Zero-energy scattering off a soft barrier

(a) In three dimensions H = −∇² + V (ħ²/2m = 1), with V = 12 + 12r for r < 1 and V = 0 beyond. The regular zero-energy solution with ℓ = 2 has the radial part r²(1 − a/r⁵) outside. Enclose a.
(b) As in (a), with V = 12 + 24r in place of 12 + 12r.
(c) As in (a), with V = 12 + 36r in place of 12 + 12r.

Bounds are rounded outwards (lower ones down, upper ones up). Gaps and percentages come from the rounded numbers as printed.

(a) Write that part as r²f. Then f + Kf = 1, where K takes each rⁿ in Vf to ((n + 7)/5 − rⁿ⁺²)/((n + 2)(n + 7)). K is positive for the product (f, g) = (1/5)∫Vfg r⁶dr, and a = (1, (1 + K)⁻¹1). The Born terms are mₖ = (1, Kᵏ1).

m₀ = (1, 1) = 12/35 + 3/10 = 9/14. As K ≥ 0, a ≤ 9/14 < 0.6429.

K1 = 2 − 6r²/7 − r³/2, so m₁ = (1, K1) = 24/35 + 3/5 − 8/35 − 57/175 − 6/55 = 1198/1925. Schwinger's a ≥ 2(1, g) − (g, (1 + K)g) with constant g gives a ≥ m₀²/(m₀ + m₁) = (9/14)²/(4871/3850) = 22275/68194 > 0.3266.

m₂ = (K1, K1) = 48/35 + 6/5 − 32/35 − 228/175 − 744/2695 + 78/245 + 93/455 + 3/70 = 225569/350350. The same step on m₀ − a = (1, K(1 + K)⁻¹1) gives a ≤ m₀ − m₁²/(m₁ + m₂) = 9/14 − (1198/1925)²/(88721/70070) < 0.3370.

So 0.3266 ≤ a ≤ 0.3370, a gap of 3.1% of a itself. Numerically (uncertified) a ≈ 0.33494. On the same scale the lower bound misses it by 2.5%, and the upper bounds 0.6429 and 0.3370 by 92% and 0.62%. The partial sums of the Born series Σ(−1)ᵏmₖ are 0.643, 0.0205 and 0.664, and it diverges, since its terms have begun to grow.

(b) m₀ = (1, 1) = 12/35 + 3/5 = 33/35. As K ≥ 0, a ≤ 33/35 < 0.9429.

K1 = 14/5 − 6r²/7 − r³, so m₁ = (1, K1) = 24/25 + 42/25 − 8/35 − 114/175 − 24/55 = 364/275. Schwinger's a ≥ 2(1, g) − (g, (1 + K)g) with constant g gives a ≥ m₀²/(m₀ + m₁) = (33/35)²/(4363/1925) = 11979/30541 > 0.3922.

m₂ = (K1, K1) = 336/125 + 588/125 − 32/25 − 456/125 − 30768/13475 + 156/245 + 372/455 + 12/35 = 1732336/875875. The same step on m₀ − a = (1, K(1 + K)⁻¹1) gives a ≤ m₀ − m₁²/(m₁ + m₂) = 33/35 − (364/275)²/(2891676/875875) < 0.4122.

So 0.3922 ≤ a ≤ 0.4122, a gap of 4.9% of a itself. Numerically (uncertified) a ≈ 0.40716. On the same scale the lower bound misses it by 3.7%, and the upper bounds 0.9429 and 0.4122 by 132% and 1.2%. The partial sums of the Born series Σ(−1)ᵏmₖ are 0.943, −0.381 and 1.60, and it diverges, since its terms have begun to grow.

(c) m₀ = (1, 1) = 12/35 + 9/10 = 87/70. As K ≥ 0, a ≤ 87/70 < 1.243.

K1 = 18/5 − 6r²/7 − 3r³/2, so m₁ = (1, K1) = 216/175 + 81/25 − 8/35 − 171/175 − 54/55 = 4402/1925. Schwinger's a ≥ 2(1, g) − (g, (1 + K)g) with constant g gives a ≥ m₀²/(m₀ + m₁) = (87/70)²/(13589/3850) > 0.437.

m₂ = (K1, K1) = 3888/875 + 1458/125 − 288/175 − 6156/875 − 93096/13475 + 234/245 + 837/455 + 81/70 = 7829091/1751750. The same step on m₀ − a = (1, K(1 + K)⁻¹1) gives a ≤ m₀ − m₁²/(m₁ + m₂) = 87/70 − (4402/1925)²/(1075901/159250) < 0.469.

So 0.437 ≤ a ≤ 0.469, a gap of 7.0% of a itself. Numerically (uncertified) a ≈ 0.4595. On the same scale the lower bound misses it by 4.9%, and the upper bounds 1.243 and 0.469 by 171% and 2.1%. The partial sums of the Born series Σ(−1)ᵏmₖ are 1.24, −1.04 and 3.43, and it diverges, since its terms have begun to grow.